A strict-correlation bound on the ground state of five electrons hopping on 6 sites of a honeycomb lattice

A finite lattice model has five spin-½ electrons, at most two per site. Along two unit vectors at 60°, the sites are A (3,0), B (2,1), C (2,2), D (3,2), E (0,3), F (1,3):

     A
    B
     C D
  E F

The softened Coulomb pair energy 200/√(r² + 1) is rounded to w = 141, 100, 89, 71, 63 at squared distances r² = 1, 3, 4, 7, 9. A pair on one site has w = 200. A trap 42r² around C gives the rounded site energies v = A 126, B 42, C 0, D 42, E 126, F 42. With n_i counting the particles on site i, the Hamiltonian is Ĥ = T + Σ v_i n_i + W, where W is the total repulsion and T hops with amplitude −t = −15 along the bonds AB, BC, CD, CF, EF. E₀ is its lowest eigenvalue.

Bounds are rounded outwards (lower ones down, upper ones up). Gaps come from the printed numbers.

The pair energies are
    A   B   C   D   E   F
A 200 141 100  89  63  71
B     200 141 100  89 100
C         200 141 100 141
D             200  71 100
E                 200 141
F                     200

Upper bounds. Without hopping, the best configuration (list of occupied sites) is ABDEF, with repulsion 141 + 89 + 63 + 71 + 100 + 89 + 100 + 71 + 100 + 141 = 965 and site energy 378, so E₀ ≤ 1343. A trial vector from diagonalizing 300 states of least |S_z| gives E₀ ≤ 1295.94, with ⟨n⟩ = A 0.86, B 0.85, C 0.39, D 1.02, E 0.81, F 1.07. Gaps are relative to the 47.06 that hopping gains.

Lower bounds. For any potential u, Ĥ = (T + Σ (v_i + u_i) n_i) + (W − Σ u_i n_i). The first part describes free fermions, and is at least the sum of its lowest filled levels, which are rounded down here. The second is classical, and is at least its minimum over the 126 configurations.
1. Take u = 0. The filled levels sum to −2·12.62 + 2·39.40 + 41.01 = 94.57. The classical minimum is 958, at AADEF. So E₀ ≥ 1052.57 (gap 517%).
2. Take u = −v, which leaves bare hopping. The filled levels sum to −2·28.98 − 2·15.00 − 7.77 = −95.73. The classical minimum is 965 + 378 = 1343, at ABDEF. So E₀ ≥ 1247.27 (gap 103%).
3. Take the mean field of the trial occupations, Σ_{j≠i} w_ij ⟨n_j⟩ + 100⟨n_i⟩, rounded and shifted: u = (0, 79, 158, 20, 10, 61). The filled levels sum to 2·59.47 + 2·93.90 + 106.51 = 413.25. The classical minimum is 1105 − 346 = 759, at ACCDE. So E₀ ≥ 1172.25 (gap 263%).
4. Maximize over u, which is Kohn–Sham theory with the strictly correlated functional, and round: u = (5, 104, 156, 87, 0, 86). The filled levels sum to 2·107.91 + 2·118.77 + 124.50 = 577.86. The classical minimum is 1035 − 352 = 683, at ABCDE (tied with ABDEF and ACDEF). So E₀ ≥ 1260.86 (gap 75%).

Before u is rounded, mixtures of the free ground states and of the classical minima share one density, A 1.00, B 0.57, C 0.44, D 1.00, E 1.00, F 0.99 (uncertified). The determinant of the filled levels is itself a trial state, with energy at most 1337.8. The gap of 35.08 has two sources: the trial vector lies 18.18 above step 4's sum of levels and 16.90 above its classical minimum. Eight of the vector's likeliest configurations are
configuration | repulsion W | Σu | W − Σu above its minimum | probability
ABDEF | 965 | 282 | 0 | 0.351
ACDEF | 1017 | 334 | 0 | 0.146
ABDFF | 1072 | 368 | 21 | 0.116
BBDEF | 1090 | 381 | 26 | 0.064
ABCDE | 1035 | 352 | 0 | 0.050
BCDEF | 1124 | 433 | 8 | 0.045
ABCDF | 1124 | 438 | 3 | 0.034
ACDFF | 1154 | 420 | 51 | 0.021

Changing the hopping, with u optimized anew and each gap relative to that hopping's gain:
t | E₀ ≥, with u = 0 | E₀ ≥, best u | E₀ ≤ | gap
3 | 1082.4 | 1328.77 | 1340.18 | 405%
8 | 1073.8 | 1301.05 | 1326.11 | 148%
15 | 1052.5 | 1260.86 | 1295.94 | 75%
30 | 988.4 | 1172.42 | 1216.02 | 34%
80 | 712.1 | 865.31 | 915.76 | 12%
300 | −661.7 | −528.38 | −474.24 | 3.0%